Quantum bond vibrations in a C₁₁H₇⁺ skeleton with one four-membered ring, one five-membered ring and one six-membered ring

In a Su–Schrieffer–Heeger model without Coulomb terms, 10 π electrons in all, each of spin ½, move on 11 carbon atoms, bonded along 1–2–3–4–5–6–7–3, 1–4, 5–11–10–9–8–6. The one-electron matrix h has −t on each of the 13 bonds, and each t is the coordinate of its own untruncated oscillator, with the potential (t − 1)²/κ and the quantum ω. In units of an unstrained bond's hopping, κ = 0.6 and ω = 0.2. Enclose the ground energy E, counted from the free oscillators' zero-point energy.

Bounds are rounded outwards (lower ones down, upper ones up), and both terms of a bond's energy are rounded so as to lower it. The tables' gaps come from the printed numbers.

At t = 1, det(x + h) = x(x¹⁰ − 13x⁸ + 57x⁶ − 2x⁵ − 101x⁴ + 6x³ + 70x² − 4x − 13). The occupied Hückel levels are −2.508, −1.864, −1.282, −1.089, −0.587, which before rounding give −14.659. A Lewis structure that doubles 1–4, 3–7, 5–11, 6–8, 9–10, at t = 1.6, gives E ≤ −5·2.6 = −13.

At any geometry the electrons' energy is at least −tr|X| − μ, with X = h − μ, and tr|X| ≤ tr(A + XA⁻¹X)/2 for every matrix A > 0. That is quadratic in the t's, so H lies above a set of softened harmonic oscillators. For μ = 0 and a diagonal A, each atom adds −A/2. A bond gains −ct², with c the mean of 1/A on its two atoms, and its ground energy is −c/(1 − κc) + (ω/2)(√(1 − κc) − 1).
A = 2.2, as in McClelland's bound, gives E ≥ −11·1.1 − 13(0.625 + 0.0148) = −20.4174. Better, take A = 2 on the seven atoms with two bonds and 2.4 on the four atoms with three bonds:
four bonds of type 2–2: c = 1/2, 1 − κc = 7/10, energy −0.7143 − 0.0164
six bonds of type 2–3: c = 11/24, 1 − κc = 29/40, energy −0.6322 − 0.0149
three bonds of type 3–3: c = 5/12, 1 − κc = 3/4, energy −0.5556 − 0.0134
So E ≥ −(7·2 + 4·2.4)/2 − 4·0.7307 − 6·0.6471 − 3·0.569 = −20.3124.

From above, relaxing the bonds to t = 1 + κp, with p the bond order, moves the levels to −3.30, −2.51, −1.77, −1.47, −0.93, at an elastic cost of 2.665. From the unrounded levels, that determinant gives E ≤ −17.298, and mixing in states with one phonon and one electron–hole pair gives E ≤ −17.379 (20 ms). The unrounded levels' HOMO–LUMO gap goes from 0.587 to 1.041. The tables give upper minus lower bound relative to the upper bound's gain over Hückel, here 2.720. The choice A = |X|, with μ at the Fermi level, makes the inequality exact at one geometry. At the relaxed one its diagonal is 1.69, 1.60, 1.99, 1.88, 2.11, 2.10, 1.73, 1.80, 1.84, 1.85, 1.79. The first two rows are worked above, and each later bound is a separate certificate with a full matrix A.
A | E ≥ | gap
a number | −20.4174 | 112%
by number of bonds | −20.3124 | 108%
|X| with every t ≈ 1.34 | no bound: the oscillators are unstable | undefined
|X| at the relaxed geometry | −17.675 | 11%
optimized (20 ms) | −17.657 | 10%

At the relaxed geometry the comparison potential touches the true one and is convex, so for classical nuclei that geometry is the global minimum (to 10⁻⁶ in energy). The optimized A leaves frequencies of 0.49, 0.66, 0.67, 0.69, 0.70, 0.71, 0.74, 0.77, 0.78, 0.82, 0.83, 0.85, 0.87 times ω. Against the determinant it loses 0.359, 4.2% of that in the potential's minimum and 95.8% in zero-point energy, while the phonon admixture gains 0.081. Uncertified:
bonds | Hückel p | relaxed t | mean t in the lower bound
1–2 | 0.51 | 1.31 | 1.33
1–4 | 0.64 | 1.40 | 1.37
2–3 | 0.55 | 1.35 | 1.32
3–4 | 0.19 | 1.06 | 1.10
3–7 | 0.74 | 1.45 | 1.43
4–5 | 0.54 | 1.33 | 1.32
5–6 | 0.49 | 1.30 | 1.29
5–11 | 0.56 | 1.33 | 1.33
6–7 | 0.49 | 1.29 | 1.29
6–8 | 0.60 | 1.35 | 1.34
8–9 | 0.69 | 1.43 | 1.41
9–10 | 0.62 | 1.35 | 1.36
10–11 | 0.70 | 1.44 | 1.42

one change | range of relaxed t | E ≥, relaxed A | E ≥, optimized A | E ≤ | gap
ω = 0.03 | as above | −17.356 | −17.355 | −17.312 | 1.6%
ω = 0.3 | as above | −17.863 | −17.826 | −17.414 | 15%
ω = 0.5 | as above | −18.239 | −18.146 | −17.475 | 24%
ω = 1 | as above | −19.178 | −18.882 | −17.595 | 44%
κ = 0.1 | 1.02 to 1.07 | −15.171 | −15.170 | −15.112 | 13%
κ = 0.2 | 1.03 to 1.15 | −15.678 | −15.675 | −15.566 | 12%
κ = 0.3 | 1.04 to 1.22 | −16.181 | −16.175 | −16.019 | 11%
κ = 1.2 | 1.03 to 1.91 | unstable | −20.594 | −20.109 | 8.9%
κ = 1.5 | 0.99 to 2.17 | unstable | −22.068 | −21.480 | 8.6%